Certifying the spin gap of a C₁₂H₁₀ non-Kekulé diradical with one square and one hexagon in the Pariser–Parr–Pople model

The molecule is C₁₂H₁₀, with the SMILES [CH2]c1cc([CH2])cc(C2=CC=C2)c1. Its 12 carbons, numbered in that order, have one π orbital each, and the 13 bonds are 1–2–3–4–5, 6–7–8–9–10–11, 2–12, 4–6, 7–12 and 8–11. The Hamiltonian is H = −t Σ hᵢⱼ + U Σ nᵢ↑nᵢ↓ + Σ Vᵢⱼ(nᵢ − 1)(nⱼ − 1), where hᵢⱼ = Σσ (c†ᵢσ cⱼσ + h.c.) hops along a bond. Here t = 2.4 eV and U = 11.26 eV. The geometry is idealized as flat, with bonds of 1.4 Å, regular rings and radial bonds from the rings; 6–7–8–11 is trans. The last sum has each pair of atoms once. At r Å apart, Vᵢⱼ is Ohno's form U/√(1 + (Ur/14.4)²) rounded to 0.01 eV, which at the shortest distances gives 7.59 eV at 1.40 Å, 6.11 eV at 1.98 Å and 5.25 eV at 2.425 Å.

For 12 π electrons in this finite lattice model, E(S) is the lowest energy with total spin S. Which spin lies lowest, and by how much?

Bounds are rounded outwards (lower ones down, upper ones up). Gaps and ratios come from the rounded numbers.

The Hückel levels are ±5.660, ±4.800, ±3.394, ±2.878 and 0 (four times) eV, so 12 free electrons leave an open shell, with four in the four orbitals at 0 eV. Atoms 1, 3, 5, 6, 8, 10 and 12 form one sublattice, against five in the other, so Ovchinnikov's rule suggests S = 1. The table has the first four of the seven possible spins.

S | multiplets | free electrons | E(S) ≤ (Lanczos vector)
0 | 226,512 | −33.46 | −24.093
1 | 382,239 | −33.46 | −24.499
2 | 196,625 | −33.46 | −24.232
3 | 44,044 | −27.71 | −19.821

The trial states suggest Δ = E(2) − E(1) ≈ 0.267 eV, but a positive lower bound on Δ needs a lower bound on E(2) above −24.499 eV. We minimize ⟨H⟩ over moments for which ⟨A†B⟩ is a positive semidefinite matrix, and verify the dual solution in interval arithmetic. The sector enters as ⟨A†Z⟩ = 0 for Z = Σnᵢ − 12 and the total Sᶻ − S and S⁺, which annihilate a multiplet's top state. Moments are averaged over particle–hole conjugation and the symmetry (1↔5, 2↔4, 6↔12, 9↔11). Rung 0 draws A and B from 1, cᵢσ, nᵢ, nᵢ↑nᵢ↓, cᵢ↑cᵢ↓ and the spins Sᵢ, and each later rung adds a family, all together with adjoints, spin-rotated images and i ↔ j.

rung | added | moments | seconds | E(1) ≥ | E(2) ≥ | Δ ≥ | Δ ≤
0 | – | 316 and 316 | 0.3 | −33.465 | −33.465 | −8.966 | 9.233
1 | nᵢ↓cᵢ↑ on the 12 atoms | 426 and 426 | 0.5 | −29.575 | −28.617 | −4.118 | 5.343
2 | c†ᵢσ cⱼσ′ and cᵢσ cⱼσ′ on the 13 bonds | 1074 and 1074 | 3.9 | −26.796 | −25.477 | −0.978 | 2.564
3 | Sᶻᵢcⱼ↑ + S⁻ᵢcⱼ↓ on the 13 bonds | 1464 and 1464 | 7.4 | −25.701 | −25.173 | −0.674 | 1.469
4 | nᵢcⱼ↑ on the 13 bonds | 2101 and 2101 | 22 | −25.327 | −24.830 | −0.331 | 1.095
5 | c†ⱼ↓cᵢ↑cᵢ↓ on the 13 bonds | 2975 and 2975 | 39 | −25.259 | −24.747 | −0.248 | 1.027

No rung proves Δ > 0: the last leaves 0.515 eV between the bounds on E(2), which is 1.9 times the expected gap. The differences of each rung's two lower bounds, 0.958, 1.319, 0.528, 0.497 and 0.512 eV from rung 1 on, are only estimates. At rung 4, a rotation-invariant mixture with only ⟨S²⟩ ≥ 6 has 1018 moments and gives E(2) ≥ −25.461 eV, a loss of 0.631 eV. Keeping Sᶻ = 2 but dropping the condition on S⁺ gives −24.834 eV, a loss of 0.004 eV.

Some uncertified moments at rung 5, beside the symmetry-averaged trial states', are:

moment | S = 1, optimum | S = 1, trial | S = 2, optimum | S = 2, trial
⟨Sᶻ₁⟩ | 0.279 | 0.337 | 0.348 | 0.352
⟨Sᶻ₂⟩ | −0.048 | −0.073 | −0.057 | −0.081
⟨Sᶻ₃⟩ | 0.163 | 0.197 | 0.206 | 0.218
⟨Sᶻ₆⟩ | 0.128 | 0.168 | 0.193 | 0.203
⟨Sᶻ₇⟩ | −0.027 | −0.060 | −0.043 | −0.077
⟨Sᶻ₈⟩ | 0.043 | 0.112 | 0.195 | 0.220
⟨Sᶻ₉⟩ | 0.033 | −0.110 | 0.246 | 0.251
⟨Sᶻ₁₀⟩ | 0.036 | 0.106 | 0.181 | 0.186
⟨h₁₂⟩ | 1.110 | 1.108 | 1.085 | 1.113
⟨h₂₃⟩ | 1.066 | 1.068 | 1.065 | 1.062
⟨h₂,₁₂⟩ | 1.048 | 1.032 | 1.054 | 1.035
⟨h₆₇⟩ | 1.119 | 1.152 | 1.108 | 1.131
⟨h₇₈⟩ | 0.910 | 0.811 | 0.904 | 0.859
⟨h₈₉⟩ | 0.864 | 0.853 | 0.848 | 0.830
⟨h₉,₁₀⟩ | 0.996 | 1.003 | 1.027 | 1.046
electrons per orbital at −3.394 | 1.939 | 1.932 | 1.927 | 1.933
electrons per orbital at −2.878 | 1.919 | 1.911 | 1.900 | 1.920
electrons per orbital at 0.000 | 1.000 | 1.000 | 1.000 | 1.000
electrons per orbital at 2.878 | 0.081 | 0.089 | 0.100 | 0.080

For the plain Hubbard model on the same graph, in units of t, the first rungs give these lower bounds on Δ.

model | E(1) ≤ | E(2) ≤ | difference | rung 1 | rung 2 | rung 3 | rung 4
Hubbard, U = 1t | −11.606 | −11.576 | 0.030 | −0.060 | −0.058 | −0.013 | −0.004
Hubbard, U = 2t | −9.658 | −9.557 | 0.101 | −0.220 | −0.203 | −0.033 | −0.012
Hubbard, U = 4t | −6.827 | −6.594 | 0.233 | −0.535 | −0.460 | −0.063 | −0.034